The ground-state spin of Fe₈ as a sulfide-bridged doubly bridged double cubane

Sites 1, 2, 7, 8 are Fe²⁺ (s = 2); sites 3, 4, 5, 6 are Fe³⁺ (s = 5/2). H = Σ J Sᵢ·Sⱼ over 14 bonds (model values, cm⁻¹):
J = 400 on 3–4, 5–6
J = 200 on 3–6, 4–5
J = 150 on 1–2, 7–8
J = 100 on 1–3, 1–4, 2–3, 2–4, 5–7, 5–8, 6–7, 6–8
Without diagonalizing, which total spin from 0 to 18 has the least energy E(S)? M is the total Sᶻ.

Bounds are rounded outwards (lower ones down, upper ones up). Differences and the percentage come from the printed bounds.

Lieb–Mattis fails on the loop 1–2–3–1, with its 3 antiferromagnetic bonds. A best collinear state turns 2, 3, 5, 7 down and frustrates 1–4, 2–3, 5–7, 6–8, for an energy −12700 + 2×2000 = −8700 and |M| = 0.

S(A) sums the spins on the sites A, and a ⊗ b → c gives the sizes of two spins and of their sum. In a coupled state Sᵢ acts as gᵢS(A) (projection theorem), with g = 1 at first. Joining A to B adds the energy K times the product S(A)·S(B), where K = Σ J gᵢgⱼ over the bonds between them:
  Align S(3,5) to 5: g = 1/2.
  Align S(4,6) to 5: g = 1/2.
  S₇ with S₈, 2 ⊗ 2 → 0: product (0 − 6 − 6)/2 = −6, K = 150, energy −900.
  S₁ with S₂, 2 ⊗ 2 → 0: product (0 − 6 − 6)/2 = −6, K = 150, energy −900.
  S(3,5) with S(4,6), 5 ⊗ 5 → 0: product (0 − 30 − 30)/2 = −30, K = 2×400×(1/2)×(1/2) + 2×200×(1/2)×(1/2) = 300, energy −9000.
So min E ≤ −2×900 − 9000 = −10800, with S = 0. A matrix-product state certifies E(0) ≤ −10904. Any sector with a lower bound above that is out.

Split H − 300M into solvable pieces, whose minima add up to a lower bound. M′ is a piece's own M:
  50 S₁·S₂ − 100M′ is least at 2 ⊗ 2 → 1: 50×(−5) − 100×1 = −350; likewise S₇·S₈
  100 S₃·S₄ is least at 5/2 ⊗ 5/2 → 0: 100×(−8.75) = −875; likewise S₅·S₆
  50 S(1,2,3,4)² − 200M′ is least at spin 1: 50×2 − 200×1 = −100; likewise S(5,6,7,8)²
  200 S(3,5)·S(4,6) − 100M′ is least at 5 ⊗ 5 → 0: 200×(−30) − 100×0 = −6000
Bonds in several pieces get their full J: 100 + 50 = 150 on 1–2; 200 + 2×100 = 400 on 3–4 (and bonds equivalent by symmetry). The pieces' fields total 200 + 100 = 300 on every site. Subtract the squares' s(s+1) terms, 2950. The sum is −2×350 − 2×875 − 2×100 − 6000 − 2950 = −11600, so at M = S, E(S) ≥ −11600 + 300S. That reaches −10904 at S ≈ 2.32, and excludes S ≥ 3.

A moment bound minimizes ⟨H⟩ requiring only ⟨O†O⟩ ≥ 0 for spin polynomials O of a given degree (at degree 3, scalars and vectors on connected sites), and that S² acts as S(S+1) in the moments used. Optimality adds two facts about a sector's lowest state: ⟨[H, Sᵢ·Sⱼ×Sₖ]⟩ = 0, and ⟨[O, [H, O]]⟩ ≥ 0 for O = Σ c Sᵢ·Sⱼ. Certified bounds on E(S) (costs are for S = 0), with a dash where one wasn't run:
S | multiplets | degree 1 (7 moments, <0.1 s) ≥ | degree 2 (67, <0.1 s) ≥ | + optimality (67, 0.1 s) ≥ | + degree 3 (278, 0.9 s) ≥ | trial ≤
0 | 1650 | −12301 | −10914 | −10914 | −10906 | −10904
1 | 4735 | −12228 | −10806 | −10805 | −10795 | −10761
2 | 7221 | −12082 | −10625 | – | – | –
The spins not listed are already excluded.

Degree 1 removes none; degree 2 removes S = 1 and 2. E(0) is enclosed to 2 cm⁻¹ (0.018% of 10904). So the ground state has S = 0, as the collinear state suggests. The lowest level of another spin lies between −10795 + 10904 = 109 and −10761 + 10906 = 145 cm⁻¹ higher.

Uncertified, symmetrized ⟨Sᵢ·Sⱼ⟩ at S = 0 in the last relaxation (trial state in brackets), for one bond of each symmetry class: −6.00 (−6.00) on 1–2, 0.00 (0.00) on 1–3, −7.95 (−7.95) on 3–4, −6.86 (−6.87) on 3–6.